The occupation of 6π in CuS from energy bounds alone

CuS has a bond of 2.10 Å, with z pointing from Cu to S. Ĥ is the Coulomb Hamiltonian of 5 electrons (40 more are frozen) in 11 orbitals: 11σ² 5π³ of Hartree–Fock (ROHF) in def2-TZVP, and the 8 virtual combinations with the largest summed exchange integrals with them. Its rounded integrals define a finite-basis problem, not the continuum one. Energies are in mEh, with totals counted from E(ROHF) = −2036.467 Eh. The spin-averaged Fock levels are 11σ −352 (79% on S), 5π −322/−159, 6π 693/703, 12σ 720, 2δ 733/739, 13σ 1142 and 7π 1284/1380. Percentages are uncertified weights of orbitals on atoms and, below, of vectors in excitations i → a of the ROHF determinant (only the largest are listed).

ψ is the lowest of 1365 ²B₂ states (in C₂v), and A is the occupation of 6π, the number of electrons in that shell. Operators are projected on these states. Enclose ⟨A⟩ in ψ from the concavity of the lowest energy of Ĥ + λA, using a sharp floor under the second level and these trial states, found anew at each λ in fixed orbitals: configuration interaction truncated by excitation rank. Bounds are rounded outwards. Widths are taken from the printed bounds; other table entries, intermediate steps and diagnostics use unrounded values.

As exceptions, the worked example's bounds on ⟨A⟩, its δ, each λ* and ratios quoted in the text come from the printed numbers. The Ritz bound U is rounded up, and Temple's L down.

The ROHF value is 0. A's spectrum lies between A₋ = 0 and A₊ = 4. With ψ as a trial state, the lowest ²B₂ level of Ĥ + λA obeys E₀(λ) ≤ E₀(0) + λ⟨A⟩. So ⟨A⟩ is enclosed by a Ritz bound U ≥ E₀(0) and Temple's L = E − σ²/(β − E) ≤ E₀(±λ), where E and σ are a trial state's mean energy and spread. β is the second level (at λ = 0, 97% 5π → 6π) rounded down, and is proved by an untimed Cholesky factorization after lifting the lowest state. λ is in mEh.

CISDT (533 functions) has U = −66.96. At λ = 1000, L = −53.479 − 47.481²/(642 + 53.479) ≈ −56.73, so ⟨A⟩ ≥ (−56.73 + 66.96)/1000 ≈ 0.010. At λ = −200, L = −72.969 − 64.573²/(351 + 72.969) ≈ −82.81, so ⟨A⟩ ≤ (−66.96 + 82.81)/200 ≈ 0.080.
λ | E | σ | β | L | ⟨A⟩
−1000 | −1002.03 | 119 | −1013 | none | –
−500 | −91.61 | 83.4 | 45 | −142.54 | ≤ 0.152
−200 | −72.97 | 64.6 | 351 | −82.81 | ≤ 0.080
−100 | −69.66 | 61.5 | 451 | −76.92 | ≤ 0.100
−50 | −68.25 | 60.2 | 502 | −74.60 | ≤ 0.153
0 | −66.96 | 59.0 | 552 | −72.59 | –
200 | −62.77 | 55.3 | 636 | −67.15 | ≥ −0.001
500 | −58.32 | 51.5 | 639 | −62.12 | ≥ 0.009
1000 | −53.48 | 47.5 | 642 | −56.73 | ≥ 0.010
2000 | −48.10 | 43.4 | 644 | −50.82 | ≥ 0.008
5000 | −41.98 | 39.2 | 646 | −44.22 | ≥ 0.004

Summed over excited states, the uncertified curvature −E₀″(0) is χ = 2×0.0770²/1496 (26% 5π² → 6π²) + 2×0.0443²/1783 (43% 11σ² → 12σ 2δ) + 2×0.103²/1818 (20% 11σ 5π → 6π 2δ) + 2×0.0673²/1819 (35% 11σ 5π → 6π 13σ) + … ≈ 4.68×10⁻⁵. If the uncertainty δ = U − L(0) = 5.63 and χ stayed constant, ±λ would give a width of 2δ/λ + χλ, which is least, 0.046, at λ* = √(11.26/(4.68×10⁻⁵)) ≈ 490. At the two best λ, though, E − L is 3.2 and 9.8. Of the actual 0.070, rounding aside, about 66% comes from the errors of L, 26% from curvature and the rest from the error of U. Upper bounds E cannot replace L: doing so at λ = ±20 would claim [0.02413, 0.02500], and miss the true 0.02579.

For each trial space, trying round λ in a range set by λ*, the excitation gap and A's spread, and with the width in units of 0.0258, the distance from ROHF's 0 to the uncertified true 0.0258:
trial | dimension | ms each | δ | λ* | best λ tried | lower | upper | width
ROHF | 1 | <0.1 | 240 | 3200 | 5000, −200 | A₋ | 2.0 | 78
CIS | 13 | 0.3 | 240 | 3200 | 5000, −200 | A₋ | 2.0 | 78
CISD | 125 | 1 | 8.0 | 580 | 1000, −200 | 0.008 | 0.099 | 3.5
CISDT | 533 | 26 | 5.6 | 490 | 1000, −200 | 0.010 | 0.080 | 2.7
CISDTQ | 1113 | 200 | 0.066 | 53 | ±50 | 0.0235 | 0.0286 | 0.20

From CISDT to CISDTQ, δ shrinks 85-fold and the width 14-fold. The largest changes of occupation from ROHF are 11σ −0.026, 5π −0.044, 6π +0.026, 12σ +0.015 and 2δ +0.020 (uncertified).

Varying Cu–S, with new orbitals, CISDTQ gives:
Cu–S | ROHF value | β − U | δ | λ | lower | upper
1.80 Å | 0 | 614 | 0.060 | ±50 | 0.0230 | 0.0278
2.10 Å | 0 | 620 | 0.066 | ±50 | 0.0235 | 0.0286
2.30 Å | 0 | 621 | 0.072 | ±50 | 0.0240 | 0.0294
2.50 Å | 0 | 621 | 0.077 | ±50 | 0.0241 | 0.0297